Three-index conditions on a few orbitals: 1,2-dioxetanedione (C₂O₄), (10e, 10o)

The model geometry is planar C2v, with these bond lengths in Å: C1–O1, C2–O4 1.17; C1–O2, C2–O3 1.39; C1–C2 1.55; O2–O3 1.42. Angle: O1–C1–C2 142°. H is the Coulomb Hamiltonian of 10 electrons in the 10 natural orbitals of a ¹A₁ CASSCF/cc-pVDZ solution, with 17 inner orbitals (8 a₁, 1 a₂, 1 b₁, 7 b₂) kept full. This finite model is defined by its integrals in double precision, and its lower bounds say nothing about the continuum.

Orbitals (C2v labels; main atomic weights):
1 (a₁): σ(C–O, C–C); O2/O3 2p 44%, C 2s 28%
2 (b₂): mixed; O2/O3 2p 63%, C 2p 19%
3 (a₁): mixed; C 2p 56%, O2/O3 2p 23%
4 (b₁): π(C–O, C–C); O1/O4 2p 58%, C 2p 40%
5 (a₂): π(C1–O1, C2–O4); O1/O4 2p 72%, C 2p 26%
6 (b₁): π*(C1–O1, C2–O4); C 2p 53%, O1/O4 2p 41%
7 (a₂): π*(C–O, C–C); C 2p 66%, O1/O4 2p 27%
8 (b₂): σ*(C–O, C–C); C 2s 57%, C 2p 21%
9 (a₁): σ*(C1–O2, C2–O3); C 2p 40%, O2/O3 2p 21%, C 2s 12%, non-valence 11%
10 (b₂): σ*(C–O, C–C); C 2p 66%, O2/O3 2p 12%, non-valence 10%

The determinant Φ with occupations |2222200000⟩ lies at −375.0797 hartree. E is H's lowest singlet eigenvalue, in millihartree (mEh) from there, and −E will be called the correlation energy. On which orbitals must T1 and T2′ be imposed to mend the DQG lower bound?

Energy bounds are rounded outwards (lower ones down, upper ones up). The gaps and percentages that follow come from the printed numbers.

⟨H⟩ is linear in the one- and two-electron density matrices (the moments), so its minimum under conditions that every state obeys is a lower bound, here certified in interval arithmetic. The minimizing moments are called the optimum. With annihilators a, occupations n = a†a and their total N, ⟨B†B⟩ ≥ 0 for any linear combination B of monomials aa (D), a†a† (Q) or a†a (G). For aaa (T1) or a†aa (T2), the three-electron terms cancel in ⟨B†B + BB†⟩ ≥ 0. T2′ is ⟨B†B + CC†⟩ ≥ 0, where C is of type a†aa and B adds single annihilators to it. The moments are spin-invariant, and obey the sum rules ⟨X(N − 10)⟩ = ⟨XS_z⟩ = 0 for X = 1 or a†a.

Full CI (4,936 ¹A₁ functions) gives a state Ψ with the leading weights |2222200000⟩ 0.905, |2221111000⟩ 0.028, |2222020000⟩ 0.014, |2220220000⟩ 0.0096, |2222002000⟩ 0.0047, |2220202000⟩ 0.0040 and occupations 1.984, 1.977, 1.974, 1.939, 1.929, 0.082, 0.052, 0.027, 0.021, 0.016. Ψ proves E ≤ −133.807 and is numerically exact, so a lower bound's gap to that is its own slack. DQG gives E ≥ −147.36 in 0.7 s, a gap of 13.553 mEh, or 10% of the correlation energy.

Restricted to k orbitals, T1 and T2′ are matrices with one row for each operator, or k(2k² − k + 1) spin-adapted rows. The DQG optimum, with (uncertified) occupations 1.980, 1.974, 1.971, 1.936, 1.919, 0.093, 0.055, 0.030, 0.024, 0.021, violates them by over 10⁻⁵ on 1 of the 45 pairs, 24 of the 120 triples and 113 of the 210 quadruples of orbitals. An eigenvalue is the least value of a condition's mean square over B with coefficients of norm 1. Each line below adds the conditions on one of the most violated sets to DQG, or on all sets of a size at once, as separate matrices.
orbitals | rows | lowest eigenvalue | E ≥ | DQG gap closed
{6,7} | 14 | −0.00034 | −147.36 | 0%
{1,3,7} | 48 | −0.0030 | −147.30 | 0.4%
{4,5,7} | 48 | −0.0021 | −147.27 | 0.7%
{1,3,5} | 48 | −0.0020 | −147.35 | 0.1%
{1,3,5,8} | 116 | −0.0040 | −147.31 | 0.4%
{2,3,4,5} | 116 | −0.0037 | −147.27 | 0.7%
{1,3,6,7} | 116 | −0.0036 | −147.24 | 0.9%
{1,3,5,7} | 116 | −0.0032 | −147.28 | 0.6%
all pairs | 630 | – | −147.36 | 0%
all triples | 5760 | – | −147.12 | 1.8%

Now grow the best of those quadruples, 1 [σ(C–O, C–C)], 3 [mixed], 6 [π*(C1–O1, C2–O4)] and 7 [π*(C–O, C–C)], by adding each time the orbital that exposes the lowest eigenvalue. The DQG optimum violates T2′ on the set. Take B₁ = a†₁↓a₇↓a₃↑, B₂ = a†₃↓a₇↓a₁↑ and B₃ = a†₃↓a₇↓a₃↑ (braces are anticommutators).
rounded mean of | Ψ | DQG
{B₁†, B₁} = (1−n₁↓)n₃↑n₇↓ + n₁↓(1−n₃↑)(1−n₇↓) = n₁↓ − n₁↓n₃↑ − n₁↓n₇↓ + n₃↑n₇↓ | 0.0104 | 0.0107
{B₂†, B₂} = n₁↑(1−n₃↓)n₇↓ + (1−n₁↑)n₃↓(1−n₇↓) | 0.0058 | 0.0037
{B₃†, B₃} = n₃↑(1−n₃↓)n₇↓ + (1−n₃↑)n₃↓(1−n₇↓) | 0.0056 | 0.0028
{B₁†, B₂} = −[n₇↓ + (1−n₇↓)]a†₃↑a†₃↓a₁↓a₁↑ = −a†₃↑a†₃↓a₁↓a₁↑ | −0.0029 | −0.0047
{B₁†, B₃} = −[n₃↑n₇↓ − (1−n₃↑)(1−n₇↓)]a†₃↓a₁↓ = (1 − n₃↑ − n₇↓)a†₃↓a₁↓ | −0.0016 | −0.0010
{B₂†, B₃} = [(1−n₃↓)n₇↓ − n₃↓(1−n₇↓)]a†₁↑a₃↑ = −(n₃↓ − n₇↓)a†₁↑a₃↑ | −0.0020 | −0.0027
For B = B₁ + 2B₂ + 2B₃, the last column gives ⟨B†B + BB†⟩ = 0.0107 + 4×0.0037 + 4×0.0028 − 4×0.0047 − 4×0.0010 − 8×0.0027 = −0.0077, against 0.0220 in Ψ. With 116 rows on {1,3,6,7} (0.8 s), E ≥ −147.24: 0.9% of the DQG gap is closed.

Adding orbital 2, 4, 5, 8, 9 or 10 would expose an eigenvalue of −0.0039, −0.00080, −0.0019, −0.0011, −0.00074 or −0.00070, so 2 [mixed] is next. The previous optimum violates T2′ on the enlarged set. Take B₁ = a†₇↓a₆↑a₂↓ and B₂ = a†₆↓a₇↑a₂↓.
rounded mean of | Ψ | optimum
{B₁†, B₁} = n₂↓n₆↑(1−n₇↓) + (1−n₂↓)(1−n₆↑)n₇↓ = n₇↓ + n₂↓n₆↑ − n₂↓n₇↓ − n₆↑n₇↓ | 0.0254 | 0.0296
{B₂†, B₂} = n₂↓(1−n₆↓)n₇↑ + (1−n₂↓)n₆↓(1−n₇↑) | 0.0105 | 0.0073
{B₁†, B₂} = −[n₂↓ + (1−n₂↓)]a†₆↑a†₆↓a₇↓a₇↑ = −a†₆↑a†₆↓a₇↓a₇↑ | −0.0149 | −0.0154
In the last column the cross term's size exceeds the Cauchy–Schwarz limit √(0.0296×0.0073) = 0.0147. For B = B₁ + 2B₂, ⟨B†B + BB†⟩ = 0.0296 + 4×0.0073 − 4×0.0154 = −0.0028, against 0.0078 in Ψ. With 230 rows on {1,2,3,6,7} (0.8 s), E ≥ −146.99: 2.7% of the DQG gap is closed.

Adding orbital 4, 5, 8, 9 or 10 would expose an eigenvalue of −0.0010, −0.0020, −0.0011, −0.0010 or −0.00088, so 5 [π(C1–O1, C2–O4)] is next. The previous optimum violates T1 on the enlarged set. Take B₁ = a₅↑a₂↑a₁↓, B₂ = a₇↓a₆↑a₅↑, B₃ = a₇↑a₆↓a₅↑ and B₄ = a₇↑a₆↑a₅↓, with {B₁†, B₄} = 0.
rounded mean of | Ψ | optimum
{B₁†, B₁} = n₁↓n₂↑n₅↑ + (1−n₁↓)(1−n₂↑)(1−n₅↑) = 1 − n₁↓ − n₂↑ − n₅↑ + n₁↓n₂↑ + n₁↓n₅↑ + n₂↑n₅↑ | 0.948928 | 0.948321
{B₂†, B₂} = n₅↑n₆↑n₇↓ + (1−n₅↑)(1−n₆↑)(1−n₇↓) | 0.016531 | 0.018147
{B₃†, B₃} = n₅↑n₆↓n₇↑ + (1−n₅↑)(1−n₆↓)(1−n₇↑) | 0.013183 | 0.012593
{B₄†, B₄} = n₅↓n₆↑n₇↑ + (1−n₅↓)(1−n₆↑)(1−n₇↑) | 0.000489 | 0.000928
{B₁†, B₂} = [n₅↑ + (1−n₅↑)]a†₁↓a†₂↑a₇↓a₆↑ = a†₁↓a†₂↑a₇↓a₆↑ | −0.003471 | −0.014763
{B₁†, B₃} = [n₅↑ + (1−n₅↑)]a†₁↓a†₂↑a₇↑a₆↓ = a†₁↓a†₂↑a₇↑a₆↓ | 0.005239 | 0.023764
{B₂†, B₃} = [n₅↑ + (1−n₅↑)]a†₆↑a†₇↓a₇↑a₆↓ = a†₆↑a†₇↓a₇↑a₆↓ | −0.014385 | −0.014295
{B₂†, B₄} = [n₆↑ + (1−n₆↑)]a†₅↑a†₇↓a₇↑a₅↓ = a†₅↑a†₇↓a₇↑a₅↓ | −0.001691 | −0.002630
{B₃†, B₄} = [n₇↑ + (1−n₇↑)]a†₅↑a†₆↓a₆↑a₅↓ = a†₅↑a†₆↓a₆↑a₅↓ | 0.001657 | 0.002924
For B = B₁ − 21B₂ − 38B₃ + 55B₄, the last column gives ⟨B†B + BB†⟩ = 0.948321 + 441×0.018147 + 1444×0.012593 + 3025×0.000928 + 42×0.014763 − 76×0.023764 − 1596×0.014295 + 2310×0.002630 − 4180×0.002924 = −0.205218, against 2.523684 in Ψ.
The previous optimum violates T2′ on the enlarged set. Take B₁ = n₆↑a₅↑, B₂ = n₆↓a₅↑, B₃ = a†₇↓a₇↑a₅↓ and B₄ = a†₆↓a₆↑a₅↓, with {B₁†, B₃} = {B₂†, B₃} = 0.
rounded mean of | Ψ | optimum
{B₁†, B₁} = n₅↑n₆↑ + (1−n₅↑)n₆↑ = n₆↑ | 0.04102 | 0.04607
{B₂†, B₂} = n₅↑n₆↓ + (1−n₅↑)n₆↓ | 0.04102 | 0.04607
{B₃†, B₃} = n₅↓n₇↑(1−n₇↓) + (1−n₅↓)(1−n₇↑)n₇↓ | 0.01741 | 0.01732
{B₄†, B₄} = n₅↓n₆↑(1−n₆↓) + (1−n₅↓)(1−n₆↑)n₆↓ | 0.01372 | 0.01241
{B₁†, B₂} = n₅↑n₆↑n₆↓ + (1−n₅↑)n₆↑n₆↓ = n₆↑n₆↓ | 0.02565 | 0.03074
{B₁†, B₄} = a†₆↓a₆↑a₅↓a†₅↑a†₆↑a₆↑ = −a†₅↑a†₆↓a₆↑a₅↓ | −0.00166 | −0.00292
{B₂†, B₄} = a†₅↑a†₆↓a₆↓a†₆↓a₆↑a₅↓ = a†₅↑a†₆↓a₆↑a₅↓ | 0.00166 | 0.00292
{B₃†, B₄} = [n₅↓ + (1−n₅↓)]a†₆↓a†₇↑a₇↓a₆↑ = a†₆↓a†₇↑a₇↓a₆↑ | −0.01439 | −0.01430
For B = B₁ − B₂ + 3B₃ + 4B₄, the last column gives ⟨B†B + BB†⟩ = 0.04607 + 0.04607 + 9×0.01732 + 16×0.01241 − 2×0.03074 − 8×0.00292 − 8×0.00292 − 24×0.01430 = −0.00482, against 0.03503 in Ψ. With 402 rows on {1,2,3,5,6,7} (1.0 s), E ≥ −146.86: 3.7% of the DQG gap is closed.

Adding orbital 4, 8, 9 or 10 would expose an eigenvalue of −0.0063, −0.0062, −0.0019 or −0.0023, so 4 [π(C–O, C–C)] is next. The previous optimum violates T1 on the enlarged set. For B = a₇↑a₅↑a₄↑, {B†, B} = n₄↑n₅↑n₇↑ + (1−n₄↑)(1−n₅↑)(1−n₇↑) = 1 − n₄↑ − n₅↑ − n₇↑ + n₄↑n₅↑ + n₄↑n₇↑ + n₅↑n₇↑ has the mean 0.0005 in Ψ, but −0.0014 in that optimum.
The previous optimum violates T2′ on the enlarged set. Take B₁ = a†₅↓a₇↑a₆↑, B₂ = a†₆↓a₇↑a₅↑ and B₃ = a†₇↓a₇↑a₄↑.
rounded mean of | Ψ | optimum
{B₁†, B₁} = (1−n₅↓)n₆↑n₇↑ + n₅↓(1−n₆↑)(1−n₇↑) = n₅↓ − n₅↓n₆↑ − n₅↓n₇↑ + n₆↑n₇↑ | 0.93486 | 0.93058
{B₂†, B₂} = n₅↑(1−n₆↓)n₇↑ + (1−n₅↑)n₆↓(1−n₇↑) | 0.02003 | 0.02125
{B₃†, B₃} = n₄↑n₇↑(1−n₇↓) + (1−n₄↑)(1−n₇↑)n₇↓ | 0.01674 | 0.01660
{B₁†, B₂} = −[n₇↑ + (1−n₇↑)]a†₆↑a†₆↓a₅↓a₅↑ = −a†₆↑a†₆↓a₅↓a₅↑ | 0.11819 | 0.12811
{B₁†, B₃} = −[n₇↑ + (1−n₇↑)]a†₆↑a†₇↓a₅↓a₄↑ = −a†₆↑a†₇↓a₅↓a₄↑ | −0.08903 | −0.09078
{B₂†, B₃} = −[n₇↑ + (1−n₇↑)]a†₅↑a†₇↓a₆↓a₄↑ = −a†₅↑a†₇↓a₆↓a₄↑ | −0.01677 | −0.01839
For B = B₁ − 12B₂ − 9B₃, the last column gives ⟨B†B + BB†⟩ = 0.93058 + 144×0.02125 + 81×0.01660 − 24×0.12811 + 18×0.09078 − 216×0.01839 = −0.07766, against 0.31878 in Ψ. With 644 rows on {1,2,3,4,5,6,7} (1.4 s), E ≥ −144.76: 19% of the DQG gap is closed.

Adding orbital 8, 9 or 10 would expose an eigenvalue of −0.0077, −0.0049 or −0.0040, so 8 [σ*(C–O, C–C)] is next. With 968 rows on {1,2,3,4,5,6,7,8} (2.5 s), E ≥ −141.26: 45% of the DQG gap is closed.

Adding orbital 9 or 10 would expose an eigenvalue of −0.0067 or −0.0052, so 9 [σ*(C1–O2, C2–O3)] is next. With 1,386 rows on {1,2,3,4,5,6,7,8,9} (5.5 s), E ≥ −138.66: 64% of the DQG gap is closed.

Orbital 10 [σ*(C–O, C–C)] comes last. With 1,910 rows on {1,2,3,4,5,6,7,8,9,10} (13 s), E ≥ −134.051: 98% of the DQG gap is closed, and 0.244 mEh (0.18% of the correlation energy) is left.

So 9 of the 10 orbitals, with 73% of the rows, bring 65% of what all 10 gain.